3-state Potts model on the 1/5-depleted square lattice, with J₁, J₁′, J₂, J₂′ and J₃

The infinite 1/5-depleted square lattice consists of the integer points (x, y) with x + 2y not divisible by 5, with metric R² = x² + y². Each site has one of 3 colours s, and H = Σ J δ(sᵢ, sⱼ), counting each pair once, with couplings labelled by symmetry class.

class | R² | example | pairs per site
1 | 1 | (1,0) to (2,0) | 1
1′ | 1 | (0,1) to (1,1) | 1/2
2 | 2 | (1,0) to (0,1), ends share no class-1 neighbours | 1
2′ | 2 | (1,0) to (2,1), ends share 2 class-1 neighbours | 1/2
3 | 4 | (1,0) to (3,0), a site at its midpoint | 1

Bound the ground-state energy per site, E₀, for (J₁, J₁′, J₂, J₂′, J₃) = (4, −1, −1, 1, 1), (10, 9, 4, 9, −8), (8, −7, 4, −9, −8) and (5, 5, 2, −1, 1).

With spatial averages P = ⟨δ(sᵢ, sⱼ)⟩, the energy per site is E = J₁P₁ + (1/2)J₁′P₁′ + J₂P₂ + (1/2)J₂′P₂′ + J₃P₃. An inequality that holds in every state of a small cluster can be averaged over all the cluster's symmetry images. That makes it a linear constraint on these moments in any configuration, periodic or not. Below, a, b, c, … are the values on a cluster's sites, in order, and brackets give the classes of their pairs. Each step adds a constraint that the last optimum violates, and minimizes E again. The steps were picked from a wider search, with the final certificate known.

For (4, −1, −1, 1, 1), E = 4P₁ − (1/2)P₁′ − P₂ + (1/2)P₂′ + P₃. Term by term, E ≥ −3/2 at the moments (P₁, P₁′, P₂, P₂′, P₃) = (0, 1, 1, 0, 0).
On the right triangle a (1,0), b (0,1), c (1,1) [ac in class 1; bc in 1′; ab in 2], weights 1, −1, 1 give ⟨Σ N²⟩ = 3 + 2P₁ − 2P₁′ − 2P₂ ≥ 1, or L₁ = 1 + P₁ − P₁′ − P₂ ≥ 0. Here N is the total weight of the sites of one colour, and 3 integers with a given sum have the least Σ N² when as equal as possible. It was −1 at the last optimum; now linear programming gives E ≥ −1 at (0, 0, 1, 0, 0).
On the square a (1,0), b (2,0), c (1,1), d (2,1) [ab, ac, bd, cd in 1; ad, bc in 2′], unit weights give ⟨Σ N²⟩ = 4 + 8P₁ + 4P₂′ ≥ 4+1+1, or L₂ = −1 + 4P₁ + 2P₂′ ≥ 0. It was −1; now E ≥ −3/4 at (0, 0, 1, 1/2, 0).
On (1,0), (0,1), (2,1) [ab in 2; ac in 2′; bc in 3], weights −1, 1, 1 give ⟨Σ N²⟩ = 3 − 2P₂ − 2P₂′ + 2P₃ ≥ 1, or L₃ = 1 − P₂ − P₂′ + P₃ ≥ 0. It was −1/2; now E ≥ −1/2 at (0, 1/2, 1/2, 1/2, 0).
The certificate is E + 1/2 = (1/2)L₁ + (1/2)L₂ + (1/2)L₃ + (3/2)P₁ + (1/2)P₃, in which no term is negative. From above, a search of periodic cells suggests colour 1 where 3x + y ≡ 1, 4, 8, 12 mod 15; colour 2 for 2, 6, 9, 13; otherwise colour 3 (12-site cell). Per cell 0 of 12, 3 of 6, 6 of 12, 3 of 6 and 0 of 12 pairs are alike, which matches the optimum, so E₀ = −1/2.
Relative to the ordering energy (a uniformly random configuration’s energy minus this one’s), 4/3 + 1/2 = 11/6, the gap went 55%, 27%, 14%, 0, and dropping one constraint reopens it to 14% (L₁), 27% (L₂) or 14% (L₃). For general couplings the multipliers are −J₁′/2 on L₁, (J₁′ − 2J₂ + J₂′)/4 on L₂, (J₁′ − 2J₂)/2 on L₃, (2J₁ − J₁′ + 4J₂ − 2J₂′)/2 on P₁ and (2J₂ + 2J₃ − J₁′)/2 on P₃. Varying J₃ alone, the proof holds for J₃ ≥ 1/2. Below 1/2 the structure is beaten by colour 1 where 3x + y ≡ 1, 3, 12, 14 mod 15; colour 2 for 7, 9, 11, 13; otherwise colour 3 (12-site cell), with moments (0, 0, 1, 1/2, 1/2).

For (10, 9, 4, 9, −8), E = 10P₁ + (9/2)P₁′ + 4P₂ + (9/2)P₂′ − 8P₃. With L₁ to L₃, E ≥ −23/4 at (0, 0, 0, 1/2, 1).
On the sites of L₃, weights 1, 1, −1 give ⟨Σ N²⟩ = 3 + 2P₂ − 2P₂′ − 2P₃ ≥ 1, or L₄ = 1 + P₂ − P₂′ − P₃ ≥ 0. It was −1/2; now E ≥ −11/2 at (1/4, 0, 0, 0, 1).
On (1,0), (2,0), (3,0) [ab in 1; bc in 1′; ac in 3], weights −1, 1, 1 give ⟨Σ N²⟩ = 3 − 2P₁ + 2P₁′ − 2P₃ ≥ 1, or L₅ = 1 − P₁ + P₁′ − P₃ ≥ 0. It was −1/4; now E ≥ −35/8 at (1/4, 1/4, 0, 0, 1).
The certificate is E + 35/8 = (29/8)L₂ + (11/4)L₄ + (9/2)L₅ + (5/4)P₂ + (3/4)(1 − P₃). Take colour 1 at (0,−1), (0,1), (2,1), (0,3); colour 2 at (1,−1), (−1,1), (1,1), (1,3); otherwise colour 3, with periods (4,−2), (2,4) (16-site cell). Per cell 4 of 16, 2 of 8, 0 of 16, 0 of 8 and 16 of 16 pairs are alike, which matches the optimum, so E₀ = −35/8.
Relative to the ordering energy, 5 + 35/8 = 75/8, the gap went 15%, 12%, 0, and dropping one constraint reopens it to 39% (L₂), 15% (L₄) or 12% (L₅). As P₁ = 1/4 + (1/4)L₂ + (1/2)L₄ − (1/2)P₂ − (1/2)(1 − P₃), any configuration within ε of E₀ has 1/4 − (2/3)ε ≤ P₁ ≤ 1/4 + (2/11)ε.

For (8, −7, 4, −9, −8), E = 8P₁ − (7/2)P₁′ + 4P₂ − (9/2)P₂′ − 8P₃. With L₁ to L₅, E ≥ −41/4 at (1/6, 1, 1/6, 1/6, 1).
On the sites of L₅, weights 1, 1, −1 give ⟨Σ N²⟩ = 3 + 2P₁ − 2P₁′ − 2P₃ ≥ 1, or L₆ = 1 + P₁ − P₁′ − P₃ ≥ 0. It was −5/6; now E ≥ −17/2 at (0, 0, 1, 1, 1).
The certificate is E + 17/2 = (1/2)L₁ + (9/2)L₄ + 3L₆ + (9/2)P₁ + (1/2)(1 − P₃). Take colour 1 where x + y ≡ 0 mod 2; otherwise colour 2 (8-site cell). Per cell 0 of 8, 0 of 4, 8 of 8, 4 of 4 and 8 of 8 pairs are alike, which matches the optimum, so E₀ = −17/2.
Relative to the ordering energy, −4/3 + 17/2 = 43/6, the gap went 24%, 0, and dropping one constraint reopens it to 56% (L₄) or 24% (L₆). Dropping just L₁ costs nothing. The simpler choice of colour 1 where 2x − y ≡ 1, 4 mod 5; otherwise colour 2 (4-site cell) has moments (0, 1, 0, 1, 0), so the certificate's nonzero term is 1 − P₃ = 1, and it lies (1/2)·1 = 1/2 above the lower bound.

For (5, 5, 2, −1, 1), E = 5P₁ + (5/2)P₁′ + 2P₂ − (1/2)P₂′ + P₃. With L₁ to L₆, E ≥ −1/2 at (0, 0, 0, 1, 0).
On a (0,−1), b (−1,0), c (1,0), d (−1,1), e (0,1), f (1,1), with [ab] for δ(a, b), add these lines, whose means follow the arrows:
  2[de] + [cf] → 3P₁
  2[ef] + [bd] → 3P₁′
  [be] + [ce] → 2P₂
  2[df] → 2P₃
  [bc] − [ae] → 0, in a further class 3′, with R² = 4
  [bf] − [ad] → 0, in a further class 4, with R² = 5
  [cd] − [af] → 0, in a further class 4′, with R² = 5
Over 3⁶ states the least sum is 1, so L₇ = −1 + 3P₁ + 3P₁′ + 2P₂ + 2P₃ ≥ 0. It was −1; now E ≥ 1/4 at (0, 0, 0, 1/2, 1/2).
The certificate is E − 1/4 = (1/2)L₄ + (3/4)L₇ + (11/4)P₁ + (1/4)P₁′. Take colour 1 where 2x − y ≡ 1, 4, 8, 12 mod 15; colour 2 for 2, 6, 9, 13; otherwise colour 3 (12-site cell). Per cell 0 of 12, 0 of 6, 0 of 12, 3 of 6 and 6 of 12 pairs are alike, which matches the optimum, so E₀ = 1/4.
Relative to the ordering energy, 10/3 − 1/4 = 37/12, the gap went 24%, 0, and dropping one constraint reopens it to 8.1% (L₄) or 24% (L₇). For general couplings the multipliers are −J₂′/2 on L₄, (2J₃ − J₂′)/4 on L₇, (4J₁ + 3J₂′ − 6J₃)/4 on P₁, (2J₁′ + 3J₂′ − 6J₃)/4 on P₁′ and J₂ + J₂′ − J₃ on P₂. Varying J₂ alone, the proof holds for J₂ ≥ 2. Below 2 the structure is beaten by colour 1 at (1,−1), (−1,1), (0,2), (2,2); colour 2 at (1,0), (3,0), (0,1), (2,1), (1,3), (0,4); otherwise colour 3, with periods (4,−2), (2,4) (16-site cell), with moments (0, 0, 1/4, 1, 1/4).

The searches whose results were kept took 0.2 s.